Quantum Max Cut on a graph with 7 vertices and 16 edges

On 7 qubits, hᵢⱼ = (1 − SWAPᵢⱼ)/2 projects on a singlet. Bound the top eigenvalue λ of Σ hᵢⱼ over the 16 edges 1–2, 1–4, 1–7, 2–3, 2–4, 2–5, 2–7, 3–4, 3–5, 3–7, 4–5, 4–6, 4–7, 5–6, 5–7, 6–7.

Bounds are rounded outwards (lower ones down, upper ones up). Percentages come from the printed bounds, and the share of λ that the matching achieves is rounded down.

Any state's score bounds λ from below. A maximum cut, {1,3,5,6} | {2,4,7}, misses 2–4, 2–7, 3–5, 4–7, 5–6, and scores 11/2 as a product state. Singlets on the matching 2–5, 3–7, 4–6 leave 1/4 on the other edges, and score 3 + 13/4 = 6.25.

From above, a star of d edges has Σh ≤ (d+1)/2, so the positive parts of 2⟨h⟩ − 1 form a fractional matching. Its dual, yᵢ + yⱼ ≥ 1 with y = 1/2 on every vertex, gives λ ≤ (16 + 3.5)/2 = 9.75.

Squares of Hermitian operators are nonnegative, and expand by h² = h and {hᵢⱼ, hᵢₖ} = (hᵢⱼ + hᵢₖ − hⱼₖ)/2. Images are under the 4 symmetries generated by (4 7) and (1 6)(2 5).
  (2 − (h₁₂ + h₁₄ + h₁₇))² = 4 − 2(h₁₂ + h₁₄ + h₁₇) − 0.5(h₂₄ + h₂₇ + h₄₇), weight 56, 2 images
  (6 − 3(h₁₂ + h₂₃ + h₂₅) − 2(h₂₄ + h₂₇))² = 36 − 12(h₁₂ + h₂₃ + h₂₅) − 9(h₂₄ + h₂₇) − 4.5(h₁₃ + h₁₅ + h₃₅) − 3(h₁₄ + h₁₇ + h₃₄ + h₃₇ + h₄₅ + h₅₇) − 2h₄₇, weight 7, 2 images
  (2 − (h₂₃ + h₃₄ + h₃₅ + h₃₇))² = 4 − 1.5(h₂₃ + h₃₄ + h₃₅ + h₃₇) − 0.5(h₂₄ + h₂₅ + h₂₇ + h₄₅ + h₄₇ + h₅₇), weight 42
  (8 − 3(h₁₄ + h₂₄ + h₄₅ + h₄₆) − 4(h₃₄ + h₄₇))² ≤ 64 − 13.5(h₁₄ + h₂₄ + h₄₅ + h₄₆) − 16(h₃₄ + h₄₇) − 4.5(h₁₂ + h₂₅ + h₅₆) − 6(h₁₇ + h₂₃ + h₂₇ + h₃₅ + h₅₇ + h₆₇) − 8h₃₇ (non-edges dropped), weight 6, 2 images
The weighted sum is ≥ 0, with constant 2×56×4 + 2×7×36 + 42×4 + 2×6×64 = 1888. Dropping non-edges, each coefficient of −h should reach 250:
  1–2, 5–6: 56×2 + 7×12 + 2×6×4.5 = 250
  1–4, 1–7, 4–6, 6–7: 56×2 + 7×3 + 6×13.5 + 6×6 = 250
  2–3, 3–5: 7×12 + 7×4.5 + 42×1.5 + 2×6×6 = 250.5
  2–4, 2–7, 4–5, 5–7: 56×0.5 + 7×9 + 7×3 + 42×0.5 + 6×13.5 + 6×6 = 250
  2–5: 2×7×12 + 42×0.5 + 2×6×4.5 = 243, short by 7
  3–4, 3–7: 2×7×3 + 42×1.5 + 6×16 + 6×8 = 249, short by 1 each
  4–7: 2×56×0.5 + 2×7×2 + 42×0.5 + 2×6×16 = 297
Since h ≤ 1, λ ≤ (1888 + 9)/250 = 7.588.

Diagonalization certifies 7.15138 ≤ λ ≤ 7.15139. Measured from the lower end, the stars are 36% off and these squares 6.1%. At level k of a hierarchy, a semidefinite program finds the best sum of squares of degree-k polynomials in Paulis or swaps:
  Pauli level 1 (10 moments): λ ≤ 8.8577, 24% off
  swap level 1 (47 moments): λ ≤ 7.2318, 1.1% off
  Pauli level 2 (47 moments): λ ≤ 7.1956, 0.62% off
  swap level 2 (81 moments, 0.4 s): λ ≤ 7.15139, <0.001% off

Uncertified ⟨h⟩ at swap level 1 (in brackets, the top eigenstate), for one edge of each symmetry class: 0.58 (0.39) on 1–2, 0.59 (0.63) on 1–4, 0.33 (0.23) on 2–3, 0.25 (0.28) on 2–4, 0.74 (0.92) on 2–5, 0.66 (0.67) on 3–4, 0.01 (0.00) on 4–7. The relaxation puts 7.762 on the 21 pairs within {1…7}, where a total spin ≥ 1/2 allows (7 − 1)(7 + 3)/8 = 7.5. That constraint alone gives 7.15139, closing over 99% of the gap.

Total spin 7/2 scores 0. For each lower total spin S, the top eigenvalue, and its bound from swap level 1 with ⟨hS²⟩ = S(S+1)⟨h⟩ imposed:
  S = 5/2, irrep [6,1], dimension 7 − 1 = 6: 3.5; bound 3.501
  S = 3/2, irrep [5,2], dimension 21 − 7 = 14: 6; bound 6.001
  S = 1/2, irrep [4,3], dimension 35 − 21 = 14: x/2 ≈ 7.151, where x² − 25x + 153 = 0; bound 7.152
Only S = 1/2 has a bound reaching λ.

By the printed squares alone, the matching achieves 6.25/7.588 ≥ 82.3% of λ.